Quenched free energy of a disordered antiferromagnetic Ising chain in a field

Ising spins ± sit on an infinite chain. A step adds a spin, with weight x if it differs from the last one, times u if it is +. Steps are independently of type A with (x, u) = (4, 3) or B with (x, u) = (3, 1), equally likely. Bound γ = lim ⟨ln Z⟩/N = −βf per step.

Bounds are rounded outwards (lower ones down, upper ones up), as are the least and greatest ratios below. Gaps come from the printed numbers.

The state is the last spin, + or −. From the old state (row) to the new (column), the transfer matrices are A = [3 4; 12 1] and B = [1 3; 3 1].

By Jensen, averaging Z itself bounds γ from above: (1/2)A + (1/2)B = [4 7; 15 2]/2 has the characteristic polynomial 4λ² − 12λ − 97 and top eigenvalue (3 + √106)/2 ≈ 6.6478, so γ ≤ 1.8943. Multiplying each type's matrix by some c > 0 only adds ⟨ln c⟩ to γ, but can improve this annealed bound (Morita). Annealing shifts the types' frequencies to 0.684 and 0.316, and c = (3, 7) counters that. It gives [16 33; 57 10]/2, with eigenvalue (13 + 3√210)/2 ≈ 28.2371, and subtracting (1/2) ln 3 + (1/2) ln 7 leaves γ ≤ 1.8184. Such weights on runs of 2, 3 and 4 steps give 1.81746, 1.817276 and 1.817230. From below, ln Z is convex in the entries' logarithms, so each entry may be replaced by its geometric mean: [1.7321 3.4641; 6 1] has eigenvalue 5.9397, and γ ≥ 1.7816.

End the product of matrices with the column e = (1, 1), which doesn't change γ. A step M after the k steps W multiplies Z by a weighted mean of the ratios of WMe's components to We's, whatever came earlier. So the mean logarithms of the least and greatest ratio bound γ.
k = 0: Ae = (7, 13): 7 to 13; Be = (4, 4): 4. So (1/2) ln 7 + (1/2) ln 4 ≤ γ ≤ (1/2) ln 13 + (1/2) ln 4, or 1.666 ≤ γ ≤ 1.976.
k = 1: AAe = (73, 97): 97/13 to 73/7; ABe = (28, 52): 4; BAe = (46, 34): 17/2 to 23/2; BBe = (16, 16): 4. So (1/4) ln(97/13) + (1/2) ln 4 + (1/4) ln(17/2) ≤ γ ≤ (1/4) ln(73/7) + (1/2) ln 4 + (1/4) ln(23/2), or 1.730 ≤ γ ≤ 1.890.
k = 2: AAAe = (607, 973): 607/73 to 973/97; AABe = (292, 388): 4; ABAe = (274, 586): 137/14 to 293/26; ABBe = (112, 208): 4; BAAe = (364, 316): 182/23 to 158/17; BABe = (184, 136): 4; BBAe = (148, 172): 37/4 to 43/4; BBBe = (64, 64): 4. So 1.779 ≤ γ ≤ 1.860.
k = 3: AAAAe = (5713, 8257): 8.486 to 9.412; AAABe = (2428, 3892): 4; AABAe = (3166, 3874): 9.984 to 10.843; AABBe = (1168, 1552): 4; ABAAe = (2356, 4684): 7.993 to 8.599; ABABe = (1096, 2344): 4; ABBAe = (1132, 1948): 487/52 to 283/28; ABBBe = (448, 832): 4; BAAAe = (3526, 2794): 8.841 to 9.687; BAABe = (1456, 1264): 4; BABAe = (2032, 1408): 176/17 to 254/23; BABBe = (736, 544): 4; BBAAe = (1312, 1408): 352/43 to 328/37; BBABe = (592, 688): 4; BBBAe = (664, 616): 77/8 to 83/8; BBBBe = (256, 256): 4. The unrounded ratios give 1.795 ≤ γ ≤ 1.836.

Gaps are relative to the plain annealed bound's excess over the last row's midpoint, 0.0771.
k | sequences | γ ≥ | γ ≤ | gap | time
3 | 16 | 1.795 | 1.836 | 53% | <0.01 s
4 | 32 | 1.807 | 1.829 | 29% | <0.01 s
5 | 64 | 1.811 | 1.822 | 14% | <0.01 s
6 | 128 | 1.8148 | 1.8200 | 6.7% | <0.01 s
7 | 256 | 1.8158 | 1.8185 | 3.5% | <0.01 s
8 | 512 | 1.8166 | 1.8180 | 1.8% | <0.01 s
10 | 2,048 | 1.81705 | 1.81740 | 0.45% | 0.01 s
12 | 8,192 | 1.817174 | 1.817259 | 0.11% | 0.04 s
14 | 32,768 | 1.817203 | 1.817226 | 0.030% | 0.1 s
16 | 131,072 | 1.8172112 | 1.8172167 | 0.0071% | 0.6 s
18 | 524,288 | 1.8172131 | 1.8172145 | 0.0018% | 2 s

The periodic chain AB = [15 13; 15 37] grows at 1.8895 per step, above γ. Long pure stretches, with eigenvalues 9 and 4, give 1.7918, below γ.